An exciton in a polarizable monolayer in a magnetic field

The Rytova–Keldysh attraction with screening length r₀ = 5 is v = ∫₀^∞ e^(−t) dt/√(r² + 25t²). In excitonic units the relative motion in the continuum plane has H = −½∇² + V, with V = −v + 0.0000125r² for equal masses and zero pseudomomentum in a field B = 0.01. Enclose E, the second level with angular momentum m = 0.

Bounds are rounded outwards (lower ones down, upper ones up), and coefficients so as to lower each tangent and raise the parabola. Gaps and percentages come from the printed numbers.

Near 0, v ≈ 0.2 ln(5.615/r) + 0.04r, and far out v ≈ 1/r − 25/r³. Since V ≥ −1/r, the Coulomb level with one node, n = 3/2, gives E ≥ −1²/(2·1.5²) = −2/9. V is convex in 1/r, so it lies above its tangent at r = 4.5, −0.0489 − 0.5104/r. Hence E ≥ −0.0489 − 0.5104²/(2·1.5²) ≥ −0.1068. V is concave in r², so it lies below the parabola −0.1158 + 0.0002983r² that touches at r = 11. Its frequency is ω = √0.0005966, so E ≤ −0.1158 + 3ω ≤ −0.0425.

Some values, each from the unrounded v:
r | r·v | V | tangent | parabola
0.3 | 0.179 | −0.597 | −1.75 | −0.116
0.9 | 0.358 | −0.397 | −0.616 | −0.116
2 | 0.538 | −0.269 | −0.304 | −0.115
4 | 0.705 | −0.176 | −0.177 | −0.111
6 | 0.793 | −0.132 | −0.134 | −0.105
9 | 0.865 | −0.0951 | −0.106 | −0.0916
10 | 0.881 | −0.0869 | −0.0999 | −0.0860
20 | 0.955 | −0.0427 | −0.0744 | 0.00352
40 | 0.986 | −0.00465 | −0.0617 | 0.361

Temple's E ≥ ⟨H⟩ − variance/(ρ − ⟨H⟩) needs a floor ρ under all but two levels of m = 0. The tangent at r = 8.6, with n = 5/2, gives −0.0161 − 0.7117²/(2·2.5²) ≥ −0.0567. Counting nodes in a staircase below V gives ρ = −0.0367.

Lehmann's and Ritz's bounds from (1 + αr)exp(−αr), with a geometric sequence of α chosen afresh in each row. The moments (uncertified) are Ritz's, and the variance is that of the mixture with the highest Temple bound. Gaps are relative to the last ⟨v⟩.
functions | first α | ratio | ⟨r⟩ | ⟨v⟩ | variance | lower | upper | gap/⟨v⟩ | seconds, given the α
2 | 0.33 | 1.3 | 8.87 | 0.119 | 6.1e-5 | −0.0768 | −0.0751 | 0.014 | 0.2
3 | 0.2 | 1.5 | 8.68 | 0.121 | 8.1e-5 | −0.0767 | −0.0752 | 0.012 | 0.04
4 | 0.3 | 1.5 | 8.89 | 0.119 | 4.1e-5 | −0.07579 | −0.07507 | 0.0060 | 0.04
6 | 0.3 | 1.5 | 8.76 | 0.120 | 1.7e-5 | −0.07536 | −0.07515 | 0.0017 | 0.05
9 | 0.2 | 1.5 | 8.67 | 0.121 | 5.5e-6 | −0.075256 | −0.075218 | 3.1e-4 | 0.07
13 | 0.09 | 1.5 | 8.66 | 0.121 | 2.4e-7 | −0.0752301 | −0.0752240 | 5.0e-5 | 0.1
18 | 0.06 | 1.5 | 8.66 | 0.121 | 3.5e-8 | −0.07522501 | −0.07522424 | 6.4e-6 | 0.1

So −0.07522501 ≤ E ≤ −0.07522424. Half of the variance comes from r < 0.12 with two functions, and from r < 23 with 18. Relative to ⟨v⟩, the earlier lower bounds fall short of the best upper one by 121% (Coulomb) and 26% (tangent).

Some low levels:
m, level | tangent | parabola | lower | upper
0, 1 | −0.2625 | −0.1575 | −0.21180 | −0.21179
1, 1 | −0.1068 | −0.0763 | −0.09710 | −0.09709
0, 2 | −0.1068 | −0.0425 | −0.07523 | −0.07522
2, 1 | −0.0567 | −0.0425 | −0.05312 | −0.05311
1, 2 | −0.0567 | −0.024 | −0.04523 | −0.04522
0, 3 | −0.0567 | −0.0117 | −0.03580 | −0.03578
So 2p lies at least 0.0218 below 2s.